Casimir bounds for Fe₈ as a butterfly with four outer sites

All 8 sites are Fe³⁺ (s = 5/2). H = Σ J Sᵢ·Sⱼ over 13 bonds (model values, cm⁻¹):
J = 60 on 1–2
J = 20 on 1–3, 1–4, 1–5, 1–6, 2–3, 2–4, 2–7, 2–8
J = 10 on 3–5, 3–7, 4–6, 4–8
Bound E₀, the lowest of its 1,679,616 energies, by splitting H into solvable pieces.

Bounds are rounded outwards (lower ones down, upper ones up). Gaps, the slack and its shares come from the printed numbers.

If H is a sum of pieces, E₀ is at least the sum of their lowest eigenvalues. S(A) sums the spins on the sites A, so S(A)² = Σ s(s+1) + 2Σ Sᵢ·Sⱼ. Two such spins of sizes a and b, coupled to c (written a ⊗ b → c), have S(A)·S(B) = [c(c+1) − a(a+1) − b(b+1)]/2. Images are under the 4 symmetries generated by (3 4)(5 6)(7 8) and (1 2)(5 7)(6 8).

Minimizing each bond, E₀ ≥ −60×(5/2)×(5/2 + 1) − 8×20×(5/2)×(5/2 + 1) − 4×10×(5/2)×(5/2 + 1) = −2275. That would need S₁·S(2…6) = −5×8.75 = −43.75, below its minimum −33.75.

A star is a site with some of its neighbours. A linear program shares the couplings among stars:
  10 S₁·S(2,3,5,6) ≥ −10×(5/2)×(10 + 1) = −275; likewise S₁·S(2,4,5,6), S₂·S(1,3,7,8) and S₂·S(1,4,7,8)
  10 S₃·S(1,2,5,7) ≥ −10×(5/2)×(10 + 1) = −275; likewise S₄·S(1,2,6,8)
  20 S₁·S₂ ≥ −20×(5/2)×(5/2 + 1) = −175
Pairs in several pieces get their full J: 20 + 4×10 = 60 on 1–2; 2×10 = 20 on 1–3, 1–5 (and pairs equivalent by symmetry). So E₀ ≥ −4×275 − 2×275 − 175 = −1825. No weights do better: ⟨Sᵢ·Sⱼ⟩ = −8.75 on 1–2; −6.25 on 1–3, 1–4, 1–5, 1–6, 2–3, 2–4, 2–7, 2–8; −7.5 on 3–5, 3–7, 4–6, 4–8 obeys all such inequalities at this energy. But it makes S(1,2,3)² = 26.25 + 2×(−8.75 − 2×6.25) = −16.25, below its minimum 0.75.

Adding triangles:
  10 S₁·S(2,5) ≥ −10×(5/2)×(5 + 1) = −150; likewise S₁·S(2,6), S₂·S(1,7) and S₂·S(1,8)
  5 S(1,2,3)² ≥ 5×(1/2)×(3/2) = 3.75; likewise S(1,2,4)²
  5 S(1,3,5)² ≥ 5×(1/2)×(3/2) = 3.75; likewise S(1,4,6)², S(2,3,7)² and S(2,4,8)²
Pairs in several pieces get their full J: 6×10 = 60 on 1–2; 2×10 = 20 on 1–3, 1–5 (and pairs equivalent by symmetry). Subtract the squares' s(s+1) terms, 90×8.75 = 787.5. So E₀ ≥ −4×150 + 2×3.75 + 4×3.75 − 787.5 = −1365. Bicliques such as S(1,2)·S(3,4) gain nothing.

S(A)², S(B)² and S(A)·S(B) commute, so mixed pieces are solvable too, bonded or not:
  4.2 S₁·S(2…6) + 0.7 S(2…6)² is least at 5/2 ⊗ 15/2 → 5: 4.2×(−21.25) + 0.7×63.75 = −44.625 [2 images]
  −2.8 S(3,5,7)·S(4,6,8) + 2.2 S(3,5,7)² + 2.2 S(4,6,8)² is least at 1/2 ⊗ 1/2 → 1: −2.8×0.25 + 2.2×0.75 + 2.2×0.75 = 2.6
  4.2 S₁·S(2,3,5,6) + 0.7 S(2,3,5,6)² is least at 5/2 ⊗ 7 → 9/2: 4.2×(−20) + 0.7×56 = −44.8 [4 images]
  6 S₁·S(2,3,5) + 1.4 S(2,3,5)² is least at 5/2 ⊗ 9/2 → 2: 6×(−13.75) + 1.4×24.75 = −47.85 [4 images]
  −2.2 S₅·S(2,6,7) + 0.7 S(2,6,7)² is least at 5/2 ⊗ 7/2 → 6: −2.2×8.75 + 0.7×15.75 = −8.225 [4 images]
  −6.2 S₁·S(7,8) + 1.5 S(7,8)² is least at 5/2 ⊗ 5 → 15/2: −6.2×12.5 + 1.5×30 = −32.5 [2 images]
  10.8 S₁·S₂ ≥ −10.8×(5/2)×(5/2 + 1) = −94.5
Pairs in several pieces get their full J: 10.8 + 4×6 + 6×4.2 = 60 on 1–2; 6 + 2×4.2 + 2.8 + 2×1.4 = 20 on 1–3; 6 + 3×4.2 + 1.4 = 20 on 1–5; 2.8 + 4×1.4 − 2.2 − 6.2 = 0 on 1–7; 2×1.4 − 2.8 = 0 on 3–4, 3–6, 5–8; 4.4 + 2.8 + 2×1.4 = 10 on 3–5; 3 + 3×1.4 − 2×2.2 − 2.8 = 0 on 5–6; 4.4 − 2×2.2 = 0 on 5–7 (and pairs equivalent by symmetry). Subtract the squares' s(s+1) terms, 62.6×8.75 = 547.75. So E₀ ≥ −2×44.625 + 2.6 − 4×44.8 − 4×47.85 − 4×8.225 − 2×32.5 − 94.5 − 547.75 = −1197.4.

Any state's mean energy bounds E₀ from above. A collinear state with 2, 5, 6 down frustrates 1–3, 1–4, 3–7, 4–8 and gives −375 − 6×125 − 2×62.5 + 2×62.5 + 2×125 = −875. In a coupled state Sᵢ acts as gᵢS(A) (projection theorem), with g = 1 at first. Joining A to B adds the energy K times the product S(A)·S(B), where K = Σ J gᵢgⱼ over the bonds between them:
  Align S(1,7,8) to 15/2: g = 1/3.
  Align S(2,5,6) to 15/2: g = 1/3.
  Align S(3,4) to 5: g = 1/2.
  S(1,7,8) with S(2,5,6), 15/2 ⊗ 15/2 → 3: product (12 − 63.75 − 63.75)/2 = −57.75, K = 60×(1/3)×(1/3) + 4×20×(1/3)×(1/3) = 140/9, energy −2695/3; g scales by 1/2 and 1/2.
  S(1,2,5,6,7,8) with S(3,4), 3 ⊗ 5 → 2: product (6 − 12 − 30)/2 = −18, K = 4×20×(1/6)×(1/2) + 4×10×(1/6)×(1/2) = 10, energy −180.
So E₀ ≤ −2695/3 − 180 = −3235/3, with S = 2.

method | certified E₀ | relative gap to −1104.7
13 bonds | ≥ −2275.0 | 106%
+ 78 stars | ≥ −1825.0 | 65%
+ 6 triangles | ≥ −1365.0 | 24%
+ 5 bicliques | ≥ −1365.0 | 24%
18 pieces as above | ≥ −1197.4 | 8.4%
best mixed pieces found (0.1 s) | ≥ −1194.7 | 8.1%
SDP, ⟨O†O⟩ ≥ 0 for O linear in the spins (10 moments, <0.1 s) | ≥ −1341.2 | 21%
SDP, O quadratic (128 moments, 0.1 s) | ≥ −1110.1 | 0.49%
collinear | ≤ −875.0 | 21%
coupled | ≤ −1078.3 | 2.4%
matrix-product state (80 multiplets kept, S = 0, 2 s) | ≤ −1104.7 | 0

Uncertified ⟨Sᵢ·Sⱼ⟩, averaged over images, in the matrix-product state (coupled state in brackets): −7.17 (−6.42) on 1–2, −0.97 (−1.50) on 1–3, −5.62 (−6.42) on 1–5, −3.69 (−1.50) on 3–5. The last split's slack, −1104.7 + 1197.4 = 92.7, divides among its pieces by how far their means in that state (from unrounded correlations) exceed their minima:
piece | mean | minimum | share with images
6 S₁·S(2,3,5) + 1.4 S(2,3,5)² | −42.6 | −47.85 | 23%
10.8 S₁·S₂ | −77.4 | −94.5 | 18%
−2.2 S₅·S(2,6,7) + 0.7 S(2,6,7)² | −4.05 | −8.225 | 18%
−2.8 S(3,5,7)·S(4,6,8) + 2.2 S(3,5,7)² + 2.2 S(4,6,8)² | 18.7 | 2.6 | 17%
4.2 S₁·S(2,3,5,6) + 0.7 S(2,3,5,6)² | −42.2 | −44.8 | 11%
−6.2 S₁·S(7,8) + 1.5 S(7,8)² | −28.5 | −32.5 | 9%
4.2 S₁·S(2…6) + 0.7 S(2…6)² | −42.8 | −44.625 | 4%